Hydrogen in a spherical cavity with a Robin wall: local-energy bounds

In atomic units, H = −½∇² − 1/r acts in the 3D continuum region r < 1, with ∂ψ/∂r = −0.25ψ at r = 1. Bound E, the second level with ℓ = 0, from both sides. Levels are counted within that sector.

Bounds are rounded outwards (lower ones down, upper ones up). Gaps come from the printed numbers.

Put r = x and write the radial function as f(x). On 0 < x < 1,
  Hf = [−x f″ − 2f′ − 2f]/(2x).
The boundary condition is f′(1) = −(1/4)f(1). Any such f with one simple node and a bounded local energy e = Hf/f is the second eigenfunction of H − e, with eigenvalue 0, so E lies between the extremes of e. The node is put at x = 2/3. For e to stay finite, f needs f′(0) = −f(0) (the cusp) and f″(2/3) = −3f′(2/3).

Degree 4 allows:
  f = (2 − 3x)(12 + 6x − 23x² + 9x³) = 24 − 24x − 64x² + 87x³ − 27x⁴,
  f′ = −24 − 128x + 261x² − 108x³,
  f″ = −128 + 522x − 324x²,
  2x·Hf = 432x − 916x² + 366x³ + 54x⁴,
  e = (108 − 67x − 9x²)/(12 + 6x − 23x² + 9x³).
Expand both polynomials in x^j(1 − x)^(3 − j):
j | numerator | denominator | ratio
0 | 108 | 12 | 9.00
1 | 257 | 42 | 6.12
2 | 181 | 25 | 7.24
3 | 32 | 4 | 8.00
The denominators are positive, so f has no other zero and e is a weighted mean of the ratios. Rows 1 and 0, rounded outwards, prove 6.11 ≤ E ≤ 9.00. Subdivision sharpens that to 6.95 ≤ E ≤ 9.00, with e least near x = 0.55.

Degree 6 does better:
  f = (2 − 3x)(104 + 52x − 134x² − 74x³ + 119x⁴ − 31x⁵) = 208 − 208x − 424x² + 254x³ + 460x⁴ − 419x⁵ + 93x⁶,
  f′ = −208 − 848x + 762x² + 1840x³ − 2095x⁴ + 558x⁵,
  f″ = −848 + 1524x + 5520x² − 8380x³ + 2790x⁴,
  2x·Hf = 2960x − 2200x² − 9708x³ + 11650x⁴ − 3068x⁵ − 186x⁶,
  e = (740 + 560x − 1587x² + 532x³ + 31x⁴)/(104 + 52x − 134x² − 74x³ + 119x⁴ − 31x⁵).
Expand both polynomials in x^j(1 − x)^(5 − j):
j | numerator | denominator | ratio
0 | 740 | 104 | 7.115
1 | 4260 | 572 | 7.448
2 | 8053 | 1114 | 7.229
3 | 6531 | 876 | 7.455
4 | 2274 | 297 | 7.657
5 | 276 | 36 | 7.667
Rows 0 and 5 prove 7.115 ≤ E ≤ 7.667.

The next level in the sector is Δ ≈ 19.3 higher. Polynomials that share a numerical solution's node, near x = 0.6633, are fitted to flatten e about its energy. Checked exactly, they give:
degree | lower | upper | gap/Δ | seconds
6 | 7.393 | 7.451 | 0.0030 | 0.01
8 | 7.42267 | 7.42354 | 4.5e-5 | 0.01
10 | 7.4230990 | 7.4231067 | 4.0e-7 | 0.02

At E ≈ 7.423 the eigenfunction's series begins 1 − x − 2.14x² + 1.59x³ + 1.43x⁴ − 0.884x⁵, and f/208 begins 1 − x − 2.04x² + 1.22x³ + 2.21x⁴ − 2.01x⁵. The printed f of degree 6 has ⟨r⟩ ≈ 0.5057, against 0.5092 for the eigenfunction (both uncertified). Its bounds are 0.029 Δ apart, while its mean energy is only 5.0e-5 Δ below E (from unrounded values). With the node held at 2/3, the fit of degree 10 gives only 7.30 ≤ E ≤ 7.70, a gap of 0.021 Δ.

Local-energy bounds on the lowest level at four values of ℓ:
ℓ | lower | upper
0 | −1.249 | −1.248
1 | 1.274 | 1.275
2 | 4.854 | 4.855
3 | 9.572 | 9.573
So E lies above the lowest levels of ℓ = 0, 1 and 2, and below every level of ℓ = 3.